From DQ towards DQG, one inequality at a time: the 1-aminovinyl radical (H₂CCNH₂), (5e, 5o)

The model geometry is C1, with these bond lengths in Å: C1–C2 1.33; C2–N 1.34; C1–H1 1.10; C1–H2 1.09; N–H3 1.01; N–H4 1.01. Angles: N–C2–C1 135°, H1–C1–C2 122°, H2–C1–C2 121°, H3–N–C2 122°, H4–N–C2 121°. Dihedrals: N–C2–C1–H1 −17°, H2–C1–C2–N 165°, H3–N–C2–C1 −34°, H4–N–C2–C1 153°. H is the Coulomb Hamiltonian of 5 electrons in the 5 natural orbitals of a doublet CASSCF/cc-pVDZ solution, with 9 inner orbitals kept full. This finite model is defined by its integrals in double precision, and its lower bounds say nothing about the continuum.

Orbitals (main atomic weights):
1: σ(N–H3); N 2p 48%, H3 1s 36%
2: π(C1–C2); C1 2p 54%, C2 2p 41%
3: on C2; C2 2p 66%, C2 2s 15%
4: π*(C1–C2); C2 2p 51%, C1 2p 42%
5: σ*(N–H3); H3 1s 57%, N 2p 25%

The determinant Φ with occupations |22100⟩ and unpaired spins up lies at −132.4269 hartree. E is H's lowest doublet eigenvalue, in millihartree (mEh) from there, and −E will be called the correlation energy. Starting from the DQ lower bound, how much does each short violated inequality of type G buy?

Energy bounds are rounded outwards (lower ones down, upper ones up). The gaps and percentages that follow come from the printed numbers.

⟨H⟩ is linear in the one- and two-electron density matrices (the moments), so its minimum under conditions that every state obeys is a lower bound, here certified in interval arithmetic. The minimizing moments are called the optimum. With annihilators a, occupations n = a†a and their total N, ⟨B†B⟩ ≥ 0 for any linear combination B of monomials aa (D), a†a† (Q) or a†a (G). With S_z = S = 1/2, the sum rules are ⟨X(N↑ − 3)⟩ = ⟨X(N↓ − 2)⟩ = ⟨XS₊⟩ = 0 for X = 1 or a†a.

Full CI (75 doublet functions) gives a state Ψ with the leading weights |22100⟩ 0.948, |20120⟩ 0.033, |02102⟩ 0.0075, |20210⟩ 0.0054, |21110⟩ 0.0036, |21020⟩ 0.00099 and occupations 1.983, 1.917, 1.004, 0.079, 0.017. Ψ proves E ≤ −45.568 and is numerically exact, so a lower bound's gap to that is its own slack. DQ gives E ≥ −62.86, a gap of 38% of the correlation energy, and DQG gives E ≥ −45.951 (0.84%, in 0.3 s). Each step below finds a few monomials that expose a violation in the last optimum, imposes the condition on all their combinations (a small block of its matrix), and minimizes again. Progress is given as a share of the way from DQ to DQG. Moments are uncertified, and those of the DQ optimum include the occupations 1.967, 1.925, 1.004, 0.070, 0.034.

Step 1. The optimum violates G on orbitals 1 [σ(N–H3)], 2 [π(C1–C2)], 4 [π*(C1–C2)] and 5 [σ*(N–H3)]. Take B₁ = a†₄↓a₂↓, B₂ = a†₂↑a₄↑ and B₃ = a†₁↓a₅↓.
rounded mean of | Ψ | DQ
B₁†B₁ = n₂↓(1−n₄↓) = n₂↓ − n₂↓n₄↓ | 0.957 | 0.958
B₂†B₂ = (1−n₂↑)n₄↑ = n₄↑ − n₂↑n₄↑ | 0.040 | 0.033
B₃†B₃ = (1−n₁↓)n₅↓ = n₅↓ − n₁↓n₅↓ | 0.008 | 0.017
B₁†B₂ = a†₂↓a₄↓a†₂↑a₄↑ = a†₂↑a†₂↓a₄↓a₄↑ | −0.179 | −0.193
B₁†B₃ = a†₂↓a₄↓a†₁↓a₅↓ = −a†₁↓a†₂↓a₅↓a₄↓ | −0.007 | −0.120
B₂†B₃ = a†₄↑a₂↑a†₁↓a₅↓ = −a†₁↓a†₄↑a₅↓a₂↑ | 0.002 | −0.002
For B = B₁ + 3B₂ + 3B₃, the last column gives ⟨B†B⟩ = 0.958 + 9×0.033 + 9×0.017 − 6×0.193 − 6×0.120 − 18×0.002 = −0.506, against 0.309 in Ψ. Then E ≥ −60.90, up by 1.96, and 12% of the way.

Step 2. The optimum violates G on orbitals 1 [σ(N–H3)], 2 [π(C1–C2)], 4 [π*(C1–C2)] and 5 [σ*(N–H3)]. Take B₁ = a†₄↑a₂↑, B₂ = a†₂↓a₄↓ and B₃ = a†₁↑a₅↑.
rounded mean of | Ψ | after step 1
B₁†B₁ = n₂↑(1−n₄↑) = n₂↑ − n₂↑n₄↑ | 0.956 | 0.955
B₂†B₂ = (1−n₂↓)n₄↓ = n₄↓ − n₂↓n₄↓ | 0.035 | 0.030
B₃†B₃ = (1−n₁↑)n₅↑ = n₅↑ − n₁↑n₅↑ | 0.008 | 0.014
B₁†B₂ = a†₂↑a₄↑a†₂↓a₄↓ = a†₂↑a†₂↓a₄↓a₄↑ | −0.179 | −0.182
B₁†B₃ = a†₂↑a₄↑a†₁↑a₅↑ = −a†₁↑a†₂↑a₅↑a₄↑ | −0.008 | −0.111
B₂†B₃ = a†₄↓a₂↓a†₁↑a₅↑ = −a†₁↑a†₄↓a₅↑a₂↓ | 0.002 | −0.001
For B = B₁ + 3B₂ + 3B₃, the last column gives ⟨B†B⟩ = 0.955 + 9×0.030 + 9×0.014 − 6×0.182 − 6×0.111 − 18×0.001 = −0.425, against 0.257 in Ψ. Then E ≥ −58.82, up by 2.08, and 24% of the way.

Step 3. The optimum violates G on orbitals 1 [σ(N–H3)], 2 [π(C1–C2)], 4 [π*(C1–C2)] and 5 [σ*(N–H3)]. Take B₁ = a†₄↑a₂↑, B₂ = a†₂↓a₄↓ and B₃ = a†₁↓a₅↓.
rounded mean of | Ψ | after step 2
B₁†B₁ = n₂↑(1−n₄↑) = n₂↑ − n₂↑n₄↑ | 0.956 | 0.955
B₂†B₂ = (1−n₂↓)n₄↓ = n₄↓ − n₂↓n₄↓ | 0.035 | 0.034
B₃†B₃ = (1−n₁↓)n₅↓ = n₅↓ − n₁↓n₅↓ | 0.008 | 0.013
B₁†B₂ = a†₂↑a₄↑a†₂↓a₄↓ = a†₂↑a†₂↓a₄↓a₄↑ | −0.179 | −0.176
B₁†B₃ = a†₂↑a₄↑a†₁↓a₅↓ = −a†₁↓a†₂↑a₅↓a₄↑ | −0.006 | −0.077
B₂†B₃ = a†₄↓a₂↓a†₁↓a₅↓ = −a†₁↓a†₄↓a₅↓a₂↓ | 0.002 | −0.009
For B = B₁ + 3B₂ + 3B₃, the last column gives ⟨B†B⟩ = 0.955 + 9×0.034 + 9×0.013 − 6×0.176 − 6×0.077 − 18×0.009 = −0.302, against 0.269 in Ψ. Then E ≥ −58.21, up by 0.61, and 28% of the way.

Step 4. The optimum violates G on orbitals 1 [σ(N–H3)], 2 [π(C1–C2)], 4 [π*(C1–C2)] and 5 [σ*(N–H3)]. Take B₁ = a†₄↓a₂↓, B₂ = a†₂↑a₄↑ and B₃ = a†₁↑a₅↑.
rounded mean of | Ψ | after step 3
B₁†B₁ = n₂↓(1−n₄↓) = n₂↓ − n₂↓n₄↓ | 0.957 | 0.956
B₂†B₂ = (1−n₂↑)n₄↑ = n₄↑ − n₂↑n₄↑ | 0.040 | 0.037
B₃†B₃ = (1−n₁↑)n₅↑ = n₅↑ − n₁↑n₅↑ | 0.008 | 0.012
B₁†B₂ = a†₂↓a₄↓a†₂↑a₄↑ = a†₂↑a†₂↓a₄↓a₄↑ | −0.179 | −0.172
B₁†B₃ = a†₂↓a₄↓a†₁↑a₅↑ = −a†₁↑a†₂↓a₅↑a₄↓ | −0.006 | −0.073
B₂†B₃ = a†₄↑a₂↑a†₁↑a₅↑ = −a†₁↑a†₄↑a₅↑a₂↑ | 0.002 | −0.010
For B = B₁ + 3B₂ + 3B₃, the last column gives ⟨B†B⟩ = 0.956 + 9×0.037 + 9×0.012 − 6×0.172 − 6×0.073 − 18×0.010 = −0.253, against 0.315 in Ψ. Then E ≥ −57.85, up by 0.36, and 30% of the way.

Step 5. The optimum violates G on orbital 5 [σ*(N–H3)]. For B = a†₅↑a₅↓, B†B = (1−n₅↑)n₅↓ = n₅↓ − n₅↑n₅↓ has the rounded mean 0.000 in Ψ, but −0.004 in that optimum. Then E ≥ −57.16, up by 0.69, and 34% of the way.

Step 6. The optimum violates G on orbitals 1 [σ(N–H3)], 2 [π(C1–C2)], 4 [π*(C1–C2)] and 5 [σ*(N–H3)]. Take B₁ = a†₅↓a₁↓, B₂ = a†₄↑a₂↑ and B₃ = a†₁↑a₅↑.
rounded mean of | Ψ | after step 5
B₁†B₁ = n₁↓(1−n₅↓) = n₁↓ − n₁↓n₅↓ | 0.991 | 0.986
B₂†B₂ = n₂↑(1−n₄↑) = n₂↑ − n₂↑n₄↑ | 0.956 | 0.954
B₃†B₃ = (1−n₁↑)n₅↑ = n₅↑ − n₁↑n₅↑ | 0.008 | 0.013
B₁†B₂ = a†₁↓a₅↓a†₄↑a₂↑ = −a†₁↓a†₄↑a₅↓a₂↑ | 0.002 | 0.007
B₁†B₃ = a†₁↓a₅↓a†₁↑a₅↑ = a†₁↑a†₁↓a₅↓a₅↑ | −0.088 | −0.115
B₂†B₃ = a†₂↑a₄↑a†₁↑a₅↑ = −a†₁↑a†₂↑a₅↑a₄↑ | −0.008 | −0.083
For B = B₁ + B₂ + 8B₃, the last column gives ⟨B†B⟩ = 0.986 + 0.954 + 64×0.013 + 2×0.007 − 16×0.115 − 16×0.083 = −0.382, against 0.927 in Ψ. Then E ≥ −56.13, up by 1.03, and 40% of the way.

Step 7. The optimum violates G on orbitals 1 [σ(N–H3)], 2 [π(C1–C2)], 4 [π*(C1–C2)] and 5 [σ*(N–H3)]. Take B₁ = a†₅↓a₁↓, B₂ = a†₄↓a₂↓ and B₃ = a†₁↑a₅↑.
rounded mean of | Ψ | after step 6
B₁†B₁ = n₁↓(1−n₅↓) = n₁↓ − n₁↓n₅↓ | 0.991 | 0.986
B₂†B₂ = n₂↓(1−n₄↓) = n₂↓ − n₂↓n₄↓ | 0.957 | 0.953
B₃†B₃ = (1−n₁↑)n₅↑ = n₅↑ − n₁↑n₅↑ | 0.008 | 0.013
B₁†B₂ = a†₁↓a₅↓a†₄↓a₂↓ = −a†₁↓a†₄↓a₅↓a₂↓ | 0.002 | 0.008
B₁†B₃ = a†₁↓a₅↓a†₁↑a₅↑ = a†₁↑a†₁↓a₅↓a₅↑ | −0.088 | −0.110
B₂†B₃ = a†₂↓a₄↓a†₁↑a₅↑ = −a†₁↑a†₂↓a₅↑a₄↓ | −0.006 | −0.088
For B = B₁ + B₂ + 8B₃, the last column gives ⟨B†B⟩ = 0.986 + 0.953 + 64×0.013 + 2×0.008 − 16×0.110 − 16×0.088 = −0.381, against 0.960 in Ψ. Then E ≥ −55.56, up by 0.57, and 43% of the way.

Step 8. The optimum violates G on orbitals 1 [σ(N–H3)], 3 [on C2] and 5 [σ*(N–H3)]. Take B₁ = a†₅↑a₃↓ and B₂ = a†₁↑a₃↓.
rounded mean of | Ψ | after step 7
B₁†B₁ = n₃↓(1−n₅↑) = n₃↓ − n₃↓n₅↑ | 0.008 | 0.011
B₂†B₂ = (1−n₁↑)n₃↓ = n₃↓ − n₁↑n₃↓ | 0.000 | −0.001
B₁†B₂ = −n₃↓a†₁↑a₅↑ | 0.000 | 0.008
The last column's −0.001 for B₂ is already impossible, and the cross term makes it worse. For B = B₁ − 2B₂, ⟨B†B⟩ = 0.011 − 4×0.001 − 4×0.008 = −0.025, against 0.008 in Ψ. Then E ≥ −55.51, up by 0.05, and 43% of the way.

Step 9. The optimum violates G on orbitals 1 [σ(N–H3)], 3 [on C2], 4 [π*(C1–C2)] and 5 [σ*(N–H3)]. Take B₁ = a†₅↑a₁↑, B₂ = a†₁↓a₅↓ and B₃ = a†₃↑a₄↑.
rounded mean of | Ψ | after step 8
B₁†B₁ = n₁↑(1−n₅↑) = n₁↑ − n₁↑n₅↑ | 0.992 | 0.986
B₂†B₂ = (1−n₁↓)n₅↓ = n₅↓ − n₁↓n₅↓ | 0.008 | 0.014
B₃†B₃ = (1−n₃↑)n₄↑ = n₄↑ − n₃↑n₄↑ | 0.004 | 0.012
B₁†B₂ = a†₁↑a₅↑a†₁↓a₅↓ = a†₁↑a†₁↓a₅↓a₅↑ | −0.088 | −0.107
B₁†B₃ = a†₁↑a₅↑a†₃↑a₄↑ = −a†₁↑a†₃↑a₅↑a₄↑ | 0.001 | 0.081
B₂†B₃ = a†₅↓a₁↓a†₃↑a₄↑ = −a†₃↑a†₅↓a₄↑a₁↓ | 0.000 | 0.002
For B = B₁ + 5B₂ − 4B₃, the last column gives ⟨B†B⟩ = 0.986 + 25×0.014 + 16×0.012 − 10×0.107 − 8×0.081 − 40×0.002 = −0.270, against 0.368 in Ψ. Then E ≥ −55.41, up by 0.10, and 44% of the way.

Step 10. The optimum violates G on orbitals 1 [σ(N–H3)], 2 [π(C1–C2)], 4 [π*(C1–C2)] and 5 [σ*(N–H3)]. Take B₁ = a†₄↑a₂↓, B₂ = a†₂↑a₄↓ and B₃ = a†₁↑a₅↓.
rounded mean of | Ψ | after step 9
B₁†B₁ = n₂↓(1−n₄↑) = n₂↓ − n₂↓n₄↑ | 0.9558 | 0.9491
B₂†B₂ = (1−n₂↑)n₄↓ = n₄↓ − n₂↑n₄↓ | 0.0336 | 0.0295
B₃†B₃ = (1−n₁↑)n₅↓ = n₅↓ − n₁↑n₅↓ | 0.0079 | 0.0131
B₁†B₂ = a†₂↓a₄↑a†₂↑a₄↓ = −a†₂↑a†₂↓a₄↓a₄↑ | 0.1791 | 0.1722
B₁†B₃ = a†₂↓a₄↑a†₁↑a₅↓ = −a†₁↑a†₂↓a₅↓a₄↑ | −0.0014 | −0.0285
B₂†B₃ = a†₄↓a₂↑a†₁↑a₅↓ = −a†₁↑a†₄↓a₅↓a₂↑ | −0.0003 | 0.0046
For B = B₁ − 4B₂ + 2B₃, the last column gives ⟨B†B⟩ = 0.9491 + 16×0.0295 + 4×0.0131 − 8×0.1722 − 4×0.0285 − 16×0.0046 = −0.0917, against 0.0914 in Ψ. Then E ≥ −55.34, up by 0.07, and 44% of the way.

Some later steps, taken in the same way:
step | type | the block's lowest eigenvalue | E ≥ | of the way | gap over −E
15 | G | −0.0020 | −54.78 | 48% | 20%
20 | G | −0.0021 | −54.69 | 48% | 20%
30 | G | −0.0010 | −54.17 | 51% | 19%
40 | G | −0.0013 | −53.99 | 52% | 18%

At step 10, withdrawing the block of step 1, 2, 3, 4, 5, 6, 7, 8, 9 or 10 would cost 0.94, 0.35, 0.84, 0.34, under 0.01, 0.95, 0.59, 0.02, 0.10 or 0.07 mEh. After step 40, the whole matrix still has an eigenvalue of −0.066 in G.